How much charge puts BHe⁶⁺'s 5gγ level at −8/9?

An electron in ℝ³ has H = −½Δ − λ(5/r_A + 2/r_B) in atomic units, with A and B fixed 3 apart. 5gγ is the lowest level with axial angular momentum 4. We enclose the coupling λ at which its energy is −8/9.

Bounds are rounded outwards (lower ones down, upper ones up), and the denominator ⟨P·WP⟩ is rounded down. Gaps come from the printed bounds.

Put ξ = (r_A+r_B)/3, η = (r_B−r_A)/3 and ψ = (x+iy)⁴e^(−2ξ)P(ξ,η), with AB along z. Times 2r_Ar_B, the equation becomes LP = λWP, with W = 21ξ + 9η ≥ 12 and
LP = −(ξ²−1)(P_ξξ − 4P_ξ) − 10ξ(P_ξ − 2P) − (1−η²)(P_ηη − 4P) + 10ηP_η.
L is symmetric for the weight [(ξ²−1)(1−η²)]⁴e^(−4ξ), under which ξ and η are independent, with ⟨ξ⟩ = 23029/8564, ⟨ξ²⟩ = 132273/17128, ⟨ξ³⟩ = 1622107/68512, ⟨ξ⁴⟩ = 5303297/68512, ⟨η²⟩ = 1/11, ⟨η⁴⟩ = 3/143, ⟨η⁶⟩ = 1/143 and ⟨η⁸⟩ = 7/2431.

λ is the lowest eigenvalue of this problem, and Temple's bound needs a floor ρ under the second. The values of 1/λ are the eigenvalues of the attraction relative to −½Δ + 8/9. For one charge Z they are (3/4)Z times 1/5 (once), 1/6, 1/7, …, from hydrogen's levels at m = 4. By Weyl's inequality, the sum's second is at most A's second plus B's first. So 1/λ₂ ≤ (15/4)(1/6) + (3/2)(1/5), and ρ = 40/37 will do. Adding the two top ones already gives λ ≥ 20/21.

L acts as
L(1) = 4 + 20ξ − 4η²,
L(η) = 14η + 20ξη − 4η³,
L(η²) = −2 + 26η² + 20ξη² − 4η⁴,
L(ξ) = −4 − 6ξ + 24ξ² − 4ξη²,
so P = 9 + ξ + 9η + 4η² has LP = 24 + 174ξ + 126η + 24ξ² + 180ξη + 68η² + 76ξη² − 36η³ − 16η⁴ and WP = 189ξ + 81η + 21ξ² + 198ξη + 81η² + 84ξη² + 36η³.
Then ⟨P·LP⟩/⟨P·WP⟩ ≈ 9121.53/9098.50, the mean, is between 1.0025 and 1.0026, so λ ≤ 1.0026. The residual f = LP − WP is
24 − 15ξ + 45η + 3ξ² − 18ξη − 13η² − 8ξη² − 72η³ − 16η⁴.
Averaged over η, f² is about 594.75 − 796.13ξ + 412.51ξ² − 94.364ξ³ + 9.0000ξ⁴, and its exact coefficients give ⟨f²⟩ ≤ 103. The variance is at most ⟨f²/W⟩/⟨P·WP⟩, and W ≥ 12 puts that under 103/(12×9098.50) ≤ 0.000944. Temple's bound, mean − variance/(ρ − mean), is λ ≥ 1.0025 − 0.000944/(40/37 − 1.0026) ≥ 0.990.

Goerisch's device recovers what W ≥ 12 wastes: for any polynomial w, ⟨f²/W⟩ ≤ 2⟨fw⟩ − ⟨Ww²⟩ + ⟨(f−Ww)²⟩/12. From 8.59 at w = 0, the best w of degrees (0,1) in ξ and η gives 4.12 (λ ≥ 0.9967), (1,2) gives 2.42 (λ ≥ 0.9991), (1,4) gives 1.82 (λ ≥ 0.9999), (2,6) gives 1.59 (λ ≥ 1.0002) and (4,8) gives 1.55 (λ ≥ 1.0003).

At w = 0, dropping any term but the 9 from 9 + ξ + 9η + 4η² leaves [0.82, 1.02] without 9η, [0.971, 1.004] without 4η² and [0.988, 1.003] without ξ.

Lehmann's method maximizes Temple's bound over all P of given degrees in ξ and η, still with ρ = 40/37. The small w has the same degrees as P, and the large w, which the gap refers to, one more in ξ and two more in η. Each row raises whichever degree turns out to help more.
degrees | λ ≥ (small w) | λ ≥ (large w) | λ ≤ | gap/λ | time
(0,0) | 0.820 | 0.968 | 1.017 | 4.9% | 4 ms
(0,1) | 0.9712 | 0.9942 | 1.0039 | 0.97% | 7 ms
(0,2) | 0.9909 | 0.9990 | 1.0025 | 0.35% | 10 ms
(1,2) | 0.99951 | 1.00105 | 1.00176 | 0.071% | 30 ms
(1,3) | 1.00114 | 1.00150 | 1.00169 | 0.019% | 40 ms
(2,3) | 1.001505 | 1.001618 | 1.001664 | 0.0046% | 40 ms
(2,4) | 1.001615 | 1.001644 | 1.001661 | 0.0017% | 60 ms
(3,4) | 1.0016505 | 1.0016568 | 1.0016600 | 0.00032% | 0.1 s
(4,4) | 1.0016549 | 1.0016585 | 1.0016599 | 0.00014% | 0.2 s

By scaling, charges 5 and 2 at the distance 3λ have the energy (−8/9)/λ². By the virial theorem, distance times energy falls as they part, so BHe⁶⁺ at 3 has 5gγ above (−8/9)/1.001658 ≥ −0.8875.